20 electrons in a three-dimensional parabolic dot

N = 20 electrons have H = Σ½(pᵢ² + rᵢ²) + ΣV(rᵢⱼ) on ℝ³, in oscillator units, with V = 0.25/r for each of 190 pair distances r. This is Hooke's atom with ω = 16 in atomic units. E is the ground-state energy.

Bounds are rounded outwards (lower ones down, upper ones up), and the constants in the Onsager bound in the safe direction. Gaps come from the printed numbers.

Filling shells gives 2 × 1.5 + 6 × 2.5 + 12 × 3.5 = 60 for V = 0, of which 58.5 is internal. Keeping fractions x of the internal kinetic energy and y of the trap leaves 58.5√(xy).

Tangent: convexity in r² gives 1/r ≥ 3/(2 × 2.7) − r²/(2 × 2.7³). Over 190 pairs that uses 20 × 0.25/2.7³ = 0.25403 of the trap, so E ≥ 1.5 + 58.5√0.74597 + 71.25/2.7, at least 78.41.

Pairs: give them 0.05 of the kinetic energy and 0.31 of the trap, as 0.1p²/20 + 0.31r²/40 + 0.25/r each. Its levels are certified to be at least 0.1593 if even and 0.1609 if odd, and the Young diagram [2¹⁰] allows the most even pairs, (190 − 80)/2 = 55. So E ≥ 1.5 + 58.5√(0.95 × 0.69) + 55 × 0.1593 + 135 × 0.1609 ≥ 79.34. Giving them everything, as Hall and Post do, yields 69.16.

Onsager: centre a countercharge 20 on the centre of mass, ρ = 0, filling a ball of radius 2.6. Its potential is at least 30(1 − ρ²/20.28)/2.6, and its self-energy is 240/2.6. Spreading each electron in a ball of radius 2.6/∛20 costs at most 0.9∛20/2.6. As field energy is positive, ΣV + 0.28448 × ½Σρᵢ² ≥ 0.25 × (138.461 − 18.793) up to rounding, so E ≥ 1.5 + 58.5√0.71552 + 29.917, at least 80.90.

From above, take the closed-shell determinant at internal frequency Ω. By relative quanta q, with 1/r in units of √(Ω/2π):
q | pairs | ⟨1/r⟩ | product
0 | 185/8 | 2 | 46.250
1 | 90 | 4/3 | 120.000
2 | 105/4 | 7/6 | 30.625
3 | 45 | 1 | 45.000
4 | 45/8 | 11/12 | 5.156
The sum is 247.031, so the energy is 1.5 + 29.25(Ω + 1/Ω) + 24.638√Ω, and Ω = 0.83 gives E ≤ 83.47.

Relative to the shift 83.47 − 60, the gaps are 22% for the tangent, 18% for pairs and 11% for Onsager, so 80.90 ≤ E ≤ 83.47.

For other N:
N | free | tangent point | tangent bound | radius | Onsager | Ω | upper
10 | 25 | 2.4 | 29.80 | 2.35 | 30.12 | 0.88 | 31.15
19 | 56.5 | 2.65 | 73.16 | 2.55 | 75.33 | 0.83 | 77.74
21 | 64.5 | 2.7 | 84.61 | 2.6 | 87.40 | 0.82 | 90.16
40 | 150 | 3.05 | 216.90 | 2.95 | 229.12 | 0.77 | 235.40